Building a superpotential for the Hellmann pseudopotential, one function at a time

In the continuum in three dimensions, H = −½∇² + V(r) in atomic units, with V(r) = −1/r + 5e^(−0.5r)/r. Bound the lowest level E with ℓ = 0 and with ℓ = 1 by factorizing H. Errors are relative to the binding energy.

Bounds are rounded outwards (lower ones down, upper ones up). Errors come from the printed numbers, unless stated otherwise.

For ℓ = 0 and any φ(r), let A = d/dr − 1/r + φ. On reduced radial functions H = ½A†A + L, where L = V + ½(φ′ + 2φ/r − φ²), so E ≥ inf L (Barta), as A†A ≥ 0. If the solution of Au = 0 has a finite norm and energy, it gives the upper bound ⟨L⟩. Maximizing inf L is a convex problem. Of 26 candidate terms, each step adds the one that does best and can be rounded and proved in interval arithmetic, with near ties going to the shorter formula. A few of the others, picked by rank, are compared with it, using unrounded and uncertified optima. The tables give each step's bounds, L at a few radii, and the time to round and prove the lower bound. Errors are measured from the middle of the node count's interval.

1. Alone, r/(400 + r²) leaves an error of 23%. Using r e^(−0.0025r²) instead would make it about the same, and using r/√(400 + r²) instead would make it 1.1 times as large. With φ = 13r/(400 + r²), L = −1/r + 5e^(−0.5r)/r + 19.5/(400 + r²) − 97.5r²/(400 + r²)² ≥ −0.1016, tightest at r ≈ 7.0. Here u = r (400 + r²)^(−13/2).
2. Adding r e^(−0.5r) removes 81% of the error. That gain would be 96% as large with e^(−0.5r), 68% with 1/(2 + r) and 3.7% with 1/√r. With φ = 12.3r/(400 + r²) − 0.44r e^(−0.5r), L = −1/r + 5e^(−0.5r)/r − 0.66e^(−0.5r) + 0.11r e^(−0.5r) + 18.45/(400 + r²) − 0.0968r²e^(−r) + 5.412r²e^(−0.5r)/(400 + r²) − 87.945r²/(400 + r²)² ≥ −0.0864, tightest at r ≈ 5.4 and 13. Here u = r (400 + r²)^(−6.15) exp(−1.76e^(−0.5r) − 0.88r e^(−0.5r)).
3. Adding e^(−0.5r) removes 70% of the error. That gain would be 74% as large with r e^(−0.04r²), 34% with r/(25 + r²) and 17% with 1/√r. With φ = 11.2r/(400 + r²) − 0.26r e^(−0.5r) − 1.38e^(−0.5r), L = −1/r + 3.62e^(−0.5r)/r − 0.045e^(−0.5r) + 0.065r e^(−0.5r) + 16.8/(400 + r²) − 0.9522e^(−r) − 0.3588r e^(−r) − 0.0338r²e^(−r) + 15.456r e^(−0.5r)/(400 + r²) + 2.912r²e^(−0.5r)/(400 + r²) − 73.92r²/(400 + r²)² ≥ −0.0839, tightest at r ≈ 4.5 and 9.6.
4. Adding r/(25 + r²) removes 84% of the error. That gain would be 99.8% as large with 1/(2 + r). With φ = 13.3r/(400 + r²) − 0.07r e^(−0.5r) − 1.962e^(−0.5r) − 0.61r/(25 + r²), φ′ = −13.3(20 + r)(r − 20)/(400 + r²)² + 0.035(r − 2)e^(−0.5r) + 0.981e^(−0.5r) + 0.61(5 + r)(r − 5)/(25 + r²)² and L ≥ −0.08298, tightest at r ≈ 3.9, 7.2 and 13.
5. Adding 1/(5 + r) removes 61% of the error. That gain would be 91% as large with r/(4 + r²). With φ = 12.1r/(400 + r²) − 0.042r e^(−0.5r) − 4.78e^(−0.5r) − 9.154r/(25 + r²) + 10.865/(5 + r), φ′ = −12.1(20 + r)(r − 20)/(400 + r²)² + 0.021(r − 2)e^(−0.5r) + 2.39e^(−0.5r) + 9.154(5 + r)(r − 5)/(25 + r²)² − 10.865/(5 + r)² and L ≥ −0.082872, tightest at r ≈ 4.6, 8.0 and 14.

A validated node count gives −0.08280363 < E < −0.08280362.
step | lower | error | upper | error | L(3) | L(6) | L(8.7) | L(12) | L(20) | time
1 | −0.1016 | 23% | −0.0267 | 68% | 0.0810 | −0.0989 | −0.0991 | −0.0939 | −0.0866 | 10 ms
2 | −0.0864 | 4.3% | −0.0802 | 3.1% | −0.0115 | −0.0859 | −0.0844 | −0.0861 | −0.0817 | 30 ms
3 | −0.0839 | 1.3% | −0.082710 | 0.11% | −0.0701 | −0.0831 | −0.0837 | −0.0832 | −0.0751 | 40 ms
4 | −0.08298 | 0.21% | −0.0827950 | 0.010% | −0.08095 | −0.08291 | −0.08292 | −0.08292 | −0.08024 | 60 ms
5 | −0.082872 | 0.083% | −0.0828015 | 0.0026% | −0.082134 | −0.082825 | −0.082861 | −0.082837 | −0.08065 | 0.1 s

Refitting without one term multiplies the final unrounded error by 46 (r/(400 + r²)), 4.7 (r e^(−0.5r)), 3.8 (e^(−0.5r)), 2.7 (r/(25 + r²)) and 2.6 (1/(5 + r)). At step 5 the dual optimum (uncertified), the lowest-energy distribution that these terms can't rule out, puts probabilities 0.002, 0.130, 0.589 and 0.279 at r ≈ 1.96, 4.44, 7.97 and 13.5. Its ⟨r⟩ ≈ 9.04 and ⟨V⟩ ≈ −0.100 compare with the true 9.05 and −0.100.

For ℓ = 1, L = V + ½(φ′ + 4φ/r − φ²).

1. Alone, r/(400 + r²) leaves an error of 7.6%. Using r e^(−0.0025r²) instead would make it about the same, and using r e^(−0.05r) instead would make it 1.2 times as large. With φ = 13.2r/(400 + r²), L = −1/r + 5e^(−0.5r)/r + 33/(400 + r²) − 100.32r²/(400 + r²)² ≥ −0.0725, tightest at r ≈ 7.5 and 18. Here u = r² (400 + r²)^(−6.6).
2. Adding e^(−0.5r) removes 91% of the error. That gain would be 44% as large with r e^(−0.5r). With φ = 12.34r/(400 + r²) − 1.56e^(−0.5r), L = −1/r + 1.88e^(−0.5r)/r + 0.39e^(−0.5r) + 30.85/(400 + r²) − 1.2168e^(−r) + 19.2504r e^(−0.5r)/(400 + r²) − 88.4778r²/(400 + r²)² ≥ −0.06782, tightest at r ≈ 7.1 and 16. Here u = r² (400 + r²)^(−6.17) exp(−3.12e^(−0.5r)).
3. Adding r e^(−0.02r) removes 18% of the error. That gain would be 99% as large with r e^(−0.0004r²). With φ = 13.6r/(400 + r²) − 1.56e^(−0.5r) − 0.00302r e^(−0.02r), φ′ = −13.6(20 + r)(r − 20)/(400 + r²)² + 0.78e^(−0.5r) + 0.0000604(r − 50)e^(−0.02r) and L ≥ −0.06774, tightest at r ≈ 7.6 and 14.

A validated node count gives −0.06736717 < E < −0.06736716.
step | lower | error | upper | error | L(4) | L(6.9) | L(10) | L(14) | L(20) | time
1 | −0.0725 | 7.6% | −0.0637 | 5.4% | −0.0108 | −0.0720 | −0.0708 | −0.0711 | −0.0714 | 10 ms
2 | −0.06782 | 0.67% | −0.0673627 | 0.0066% | −0.06487 | −0.06781 | −0.06726 | −0.06760 | −0.06669 | 30 ms
3 | −0.06774 | 0.55% | −0.067352 | 0.023% | −0.06418 | −0.06764 | −0.06751 | −0.06772 | −0.06547 | 60 ms

At step 3 the dual optimum (uncertified), the lowest-energy distribution that these terms can't rule out, puts probabilities 0.005, 0.568 and 0.427 at r ≈ 2.10, 7.56 and 14.4. Its ⟨r⟩ ≈ 10.5 and ⟨V⟩ ≈ −0.0943 compare with the true 10.4 and −0.0941.

These factorizations alone put the excitation energy between 0.01506 and 0.01551.